Consistent marginals for the spin-(½, ½, 1) Heisenberg three-leg ladder

Each cell n ∈ ℤ has spins aₙ, bₙ and cₙ of lengths ½, ½ and 1 (ħ = 1), and

H = Σₙ [aₙ·aₙ₊₁ + bₙ·bₙ₊₁ + cₙ·cₙ₊₁ + aₙ·bₙ + bₙ·cₙ].

Bound the ground-state energy per cell, e, by requiring a cluster's density matrix to look translation invariant.

Gaps and percentages come from the printed, rounded numbers, unless stated otherwise.

On the consecutive sites c₁, a₂, b₂, c₂, a₃, b₃, c₃ (written c₁…c₃), sharing each term equally among its copies gives

K = a₂·a₃ + b₂·b₃ + (1/2) (c₁·c₂ + c₂·c₃ + a₂·b₂ + a₃·b₃ + b₂·c₂ + b₃·c₃),

whose translates add up to H. The lowest sectors of K begin at −2.905 for total spin 0 (13 multiplets), −3.43112 for 1 (30) and −2.581 for 2 (29). So e ≥ −3.4312 (bounds are verified and rounded outwards). Averaged over translations, the true state has the same reduced density matrix (marginal) on c₁…c₂ and c₂…c₃, and minimizing ⟨K⟩ under that condition raises the bound to −3.3967. To see what matters, each row below requires one more operator to have the same mean on all its copies in the cluster. Each was picked for its gain and simplicity, from up to 13 tried at that step.

operator | copies' means in the previous optimal density matrix | e ≥ | part of the full gain so far | lost if only this row is dropped (from unrounded values)
bₙ·cₙ | −0.54, −0.63 | −3.4230 | 24% | 42%
cₙ·bₙ₊₁ | 0.377, 0.420 | −3.4148 | 48% | 70%
aₙ·bₙ | −0.215, −0.253 | −3.4045 | 77% | 29%
cₙ·aₙ₊₁ | −0.237, −0.169 | −3.3988 | 94% | 15%
aₙ·cₙ | 0.194, 0.211 | −3.3980 | 96% | 2%
cₙ·cₙ₊₁ | −1.473, −1.401 | −3.3972 | 99% | 2%

The multipliers of these conditions add terms that cancel between translates. Rounded, they give the certificate

K′ = a₂·a₃ + b₂·b₃ + 0.5 c₁·c₂ + 0.5 c₂·c₃ + 0.9 a₂·b₂ + 0.1 a₃·b₃ + 0.7 b₂·c₂ + 0.3 b₃·c₃ − 0.9 c₁·b₂ + 0.9 c₂·b₃ − 0.15 c₁·a₂ + 0.15 c₂·a₃ − 0.1 a₂·c₂ + 0.1 a₃·c₃.

The lowest sectors of K′ begin at −2.826 for total spin 0, −3.39931 for 1 and −3.366 for 2. So e ≥ −3.3994. The last row's −3.3972 uses the multipliers before rounding, and the full −3.3967 uses all the conditions, in separate certificates.

Matrix-product states of bond dimension χ give e ≤ −2.620 (χ = 2), −2.816 (χ = 4), −2.929 (χ = 8), −2.957 (χ = 16) and −2.968 (χ = 32). The best product state found has −2.250, so the correlation energy is about 0.718. The table's three lower bounds impose no condition, equal means for the terms of H, and equal marginals. The gap from the third to −2.968 is given relative to the correlation energy.

best cluster tried of each length | states | no condition | terms of H | marginals | gap | time
a₁…c₂ | 144 | −3.882 | −3.882 | −3.882 | 127% | 0.1 s
c₁…c₃ | 432 | −3.4312 | −3.422 | −3.3967 | 60% | 0.2 s
c₁…a₄ | 864 | −3.296 | −3.266 | −3.199 | 32% | 0.4 s
a₁…c₃ | 1728 | −3.227 | −3.157 | −3.123 | 22% | 0.7 s
c₁…c₄ | 5184 | −3.244 | −3.146 | −3.097 | 18% | 8 s

Hence −3.097 ≤ e ≤ −2.968. The lower bound comes from the marginals on c₁…c₄, by a separate certificate that is not printed. On c₁…c₄, operators outside H close 28% of the gap left at −3.146.

uncertified mean | optimum on 7 spins | on 10 | trial state
aₙ·aₙ₊₁ | −0.684 | −0.423 | −0.384
bₙ·bₙ₊₁ | −0.517 | −0.338 | −0.307
cₙ·cₙ₊₁ | −1.442 | −1.375 | −1.285
aₙ·bₙ | −0.221 | −0.326 | −0.341
bₙ·cₙ | −0.532 | −0.634 | −0.652
cₙ·bₙ₊₁ | 0.415 | 0.444 | 0.431
cₙ·aₙ₊₁ | −0.199 | −0.354 | −0.365
aₙ·cₙ | 0.195 | 0.345 | 0.376

The optimum has entropy 1.65 bits on c₁…c₃ but 3.27 on c₁…c₂, a drop that no translation-invariant state can have. On c₁…c₄ the drop is 1.4 bits.